A moment bootstrap for the extended Hubbard model on the triangular lattice at n = 1

Spin-½ electrons move on an infinite two-dimensional lattice. The bond vectors, in the lattice basis, are (1,0), (0,1), (1,1). Each site has six bonds.

  H = Σ_bonds [−t T_ij + V q_i q_j] + Σ_sites (U/2) q_i²,

with T_ij = Σ_σ (c†_iσ c_jσ + h.c.) and q_i = n_i − 1. Here t = 1, V = 2 and U = 2. There is n = 1 electron per site, and e is the ground-state energy per site. Which families of operators raise the lower bound on e most?

Bounds on e are rounded outwards (lower ones down, upper ones up), and a tiny safety margin can shift even round values. Gaps and percentages come from the rounded bounds.

For any operators O_a, the matrix ⟨O_a† O_b⟩ is positive semidefinite. The expectation values (moments) of a ground state averaged over the symmetries of H obey this. So the least energy of all symmetric moments that do, and that have the given density, is a lower bound, which a sum of squares certifies. Sites are named by position, so 10 is the site at (1,0). The equation of motion
  [c↑(11), H] = −[c↑(00) + c↑(01) + c↑(10) + c↑(12) + c↑(21) + c↑(22)] + 2(n↓(11) − ½) c↑(11) + 2 [q(00) + q(01) + q(10) + q(12) + q(21) + q(22)] c↑(11)
suggests which O to try.

Positive density matrices on single bonds, kept throughout, give e ≥ −9.0001. At that optimum the amplitudes g = ⟨c†_i↑ c_j↑⟩ around a site have Σg² = 6 × 0.4615² ≈ 1.278, above Pauli's limit ⟨n↑⟩(1 − ⟨n↑⟩) = 0.500 × 0.500 ≈ 0.250. Operators are taken from windows: those of radius 0 to 2, counted in bonds, around the site 00 hold 1, 7 and 19 sites. Taking as O every c_i and c†_i in the largest window gives −6.9428. That optimum has Σg² = 6 × 0.175² ≈ 0.184. The site is empty, spin up, spin down or doubly occupied with probabilities 0.484, 0.016, 0.016 and 0.484, for which Cauchy–Schwarz allows 0.016(√0.484 + √0.484)² ≈ 0.031, so no state has these moments. Adding b_iσ = (2n_i,−σ − 1)c_iσ gives −5.8068. With windows of radius 0, 1 and 2 this bound is −9.0001, −6.0001 and −5.8068.

Upper bounds come from trial states. Uncorrelated sites, filled at random so as to minimize just the on-site terms, have energy 0. A Hartree–Fock state in a tripled cell (densities that differ by up to 1.24 on equivalent sites) gives e ≤ −2.0759. Separate strips holding 5/6 of the bonds, in matrix-product states of bond dimension 50, give e ≤ −1.7465. A gap is the distance from a lower bound to −2.0759, relative to the energy 2.0759 gained over the uncorrelated sites.

Each round now tries every remaining family and keeps the best. One-site operators fill the window of radius 2, and the others that of radius 1, which has 12 bonds. Here a pair i, j is a bond; a triple i, j, k is any three connected sites; l is two bonds from i; S is the spin. Adjoints and all spin components are included. The 4-site ρ is the density matrix of the sites 00 01 10 11. A ground state also has ⟨[H, O]⟩ = 0, which is tried for number-conserving O of low degree whose equation needs no new moments. Each entry is the rise of the rounded lower bound, in percent of the distance 3.7309 from −5.8068 to the upper bound, and 0 stands for anything under 0.05.
family | new moments at first | round 1 | round 2 | round 3 | round 4 | round 5 | round 6
{n_i, n_i², S_i, c†_i c_j} | 77 | 73.4 | 2.9 | 1.5 | 0.9 | kept | kept
{c_i c_i, c_i c_j} | 30 | 21.6 | 0 | 0 | 0 | 0 | 0
q_i c_j | 54 | 77.3 | 4.7 | kept | kept | kept | kept
S_i c_j | 64 | 1.6 | 0.2 | 0.8 | 0.8 | 0.4 | kept
c†_i c_j c_j | 55 | 0.8 | 0.1 | 0.2 | 0.4 | 0.3 | 0.5
S_i S_j | 16 | 0 | 0 | 0 | 0 | 0 | 0
S_i b_j | 64 | 1.7 | 0 | 0.2 | 0.2 | 0.2 | 0.2
q_i q_j c_k | 352 | 53.9 | 0.6 | 1.7 | kept | kept | kept
c†_i c_l | 24 | 0 | 0 | 0 | 0 | 0.2 | 0.3
S_i c_l | 66 | 0 | 0 | 0 | 0 | 0.1 | 0.1
4-site ρ | 261 | 77.6 | kept | kept | kept | kept | kept
⟨[H, O]⟩ = 0 | 0 | no equations | no equations | no equations | no equations | 0.4 | 0.3
Once q_i c_j is in, the gain from q_i q_j c_k grows from 0.6% to 1.7%. Once q_i c_j is in, the gain from S_i c_j grows from 0.2% to 0.8%. Most of what q_i c_j offered in round 1 is also supplied by 4-site ρ. Most of what {n_i, n_i², S_i, c†_i c_j} offered in round 1 is also supplied by 4-site ρ.

In the ladder each row adds to those above it. The last columns are some uncertified means at one optimum. Sums and limits use their unrounded values.
added | moments | largest matrix | seconds for this solve alone | lower bound | gap | q_i² | T_ij | q_i q_j | S_i·S_j | Σg² | its Cauchy–Schwarz limit
bonds only | 10 | 4 | <0.1 | −9.0001 | 334% | 0.692 | 1.846 | −0.692 | −0.231 | 1.278 | 0.213
c_i | 17 | 19 | <0.1 | −6.9428 | 234% | 0.968 | 0.700 | −0.968 | −0.024 | 0.184 | 0.031
b_i | 31 | 38 | <0.1 | −5.8068 | 180% | 0.886 | 0.459 | −0.886 | −0.041 | 0.079 | 0.101
4-site ρ | 292 | 38 | 0.6 | −2.9114 | 40% | 0.610 | 0.678 | −0.248 | −0.041 | 0.172 | 0.238
q_i c_j | 331 | 62 | 0.7 | −2.7345 | 32% | 0.669 | 0.597 | −0.269 | −0.029 | 0.134 | 0.221
q_i q_j c_k | 619 | 125 | 2 | −2.6704 | 29% | 0.641 | 0.599 | −0.252 | −0.029 | 0.135 | 0.230
{n_i, n_i², S_i, c†_i c_j} | 671 | 125 | 3 | −2.6364 | 27% | 0.666 | 0.580 | −0.260 | −0.024 | 0.126 | 0.223
S_i c_j | 784 | 149 | 4 | −2.6210 | 26% | 0.669 | 0.582 | −0.257 | −0.027 | 0.127 | 0.221
c†_i c_j c_j | 906 | 173 | 6 | −2.6012 | 25% | 0.672 | 0.583 | −0.254 | −0.029 | 0.128 | 0.220
all the others at once | 1213 | 215 | 13 | −2.5863 | 25% | 0.679 | 0.577 | −0.256 | −0.028 | 0.125 | 0.218
A spin with six neighbours has Σ_j S_i·S_j ≥ −2. In the row 'b_i', a site holds a spin with probability 0.114, which allows −0.228, yet the sum is −0.246. The later rows respect this to 0.01.

From the bound −2.6012 after round 6, leaving out c_i costs 0.2356; q_i c_j costs 0.1594; q_i q_j c_k costs 0.0503; b_i costs 0.0334; 4-site ρ costs 0.0290; {n_i, n_i², S_i, c†_i c_j} costs 0.0259; S_i c_j costs 0.0243; c†_i c_j c_j costs 0.0198.

The gap 0.5104 of the best bound splits among the terms of H by the difference of their uncertified means:
term | coefficient per site | mean in the bound | in the best trial state | part of the gap
q_i² | 1 | 0.679 | 0.670 | −0.009
T_ij | −3 | 0.577 | 0.508 | 0.207
q_i q_j | 6 | −0.256 | −0.204 | 0.312

Result: −2.5863 ≤ e ≤ −2.0759, a gap of 25%.